Saturation field of competing exchange on a five-coordinated tetragonal net, J = (1, −1, 1)

Spins 1/2 sit on an infinite five-coordinated tetragonal net. Its 3D cell has four sites (A1 to A4), and A4(0,0,−1) is A4 shifted by (0,0,−1) cells. Each cell's ten bonds form three symmetry classes:
class 1, J₁ = 1: A1–A2, A1–A4(0,0,−1), A2–A3, A3–A4 (making chains)
class 2, J₂ = −1: A1–A3(0,1,0), A2–A4(−1,0,0) (making dimers)
class 3, J₃ = 1: A1–A1(0,0,1), A2–A2(0,0,1), A3–A3(0,0,1), A4–A4(0,0,1) (making chains)
H = Σ J Sᵢ·Sⱼ − h Σ Sᶻᵢ counts each bond once, with ħ = 1. Bound h*, the least h at which the fully polarized state is a ground state.

Bounds are rounded outwards (lower ones down, upper ones up). Gaps come from the printed bounds.

Let p₁, p₂, p₃ average the singlet projector Π = 1/4 − S·S by class, and n average ν = 1/2 − Sᶻ. A cell's energy exceeds the polarized state's by −4p₁ + 2p₂ − 4p₃ + 4hn. Since 0 ≤ Πᵢⱼ ≤ νᵢ + νⱼ, and the antiferromagnetic couplings sum to 4 at A1, h* ≤ 4.

Give a magnon, or one flipped spin, the amplitudes u = −2, 3, −3, 2 on A1, A2, A3, A4, changing sign with each step along the third axis. A bond's Π is then (Δu)²/2, and by class Σ(Δu)² is 2 × 5² + 6² = 86, 2 × 1² = 2 and 2 × 4² + 2 × 6² = 104. So h* ≥ (86 − 2 + 104)/(2 × 26) = 47/13 > 3.615.

This optimized state lies below the polarized one for h under its entry, by interval arithmetic.
state | h* ≥
one magnon, with Bloch phases (85°, −85°, 170°) per cell | 3.722
A search for compact bound states of two, three or four magnons found none that beats one magnon.

Spread the coefficients of −4p₁ + 2p₂ − 4p₃ + 4hn over a cluster to make an operator W, perhaps with added terms whose weights cancel over equivalent places. If W ≥ 0, then summing its symmetry copies shows that no state lies below the polarized one, so h* ≤ h. Here is one of 12 clusters tried with tuned weights, the best trade-off of bound and simplicity in its size range:
I, A1 with three of its five neighbours and two further sites: A1, A3(0,1,0), A2, A4(0,0,−1), A3, A3(0,0,−1)
The table has the best h at which a search by Newton's method certified each, to 0.001, with the number of free weights in brackets.
cluster | sites | equal weights | tuned weights | added pair terms | added three-site terms | gap relative to 3.722 | seconds
I | 6 | 6.856 | 3.723 (4) | 3.723 (8) | 3.723 (16) | 0.027% | 0.4

At h = 3.73, number the sites of I from 1 to 6 and share out these weights evenly:
Π, class 1, total −4: −2 over 1–3, 1–4; −2 over 3–5, 4–6
Π, class 2, total 2: 2 over 1–2
Π, class 3, total −4: −4 over 5–6
ν, total 14.92: 1.74 over 1; 0.01 over 2; 3.48 over 3, 4; 9.69 over 5, 6
With 1 to 6 flipped spins, W's lowest levels are 0.0049, 0.27, 0.65, 2.7, 5.5, 15. Interval Cholesky factorization proves W ≥ 0.0049 outside the polarized state, where it vanishes, so h* ≤ 3.73. The table's 3.723 comes from a separate certificate at that h, with the weights tuned to seven decimals.

The best upper bound is the table's entry for I with tuned weights, whose certificate isn't printed. So 3.722 ≤ h* ≤ 3.723. The two sides are only 0.001 apart.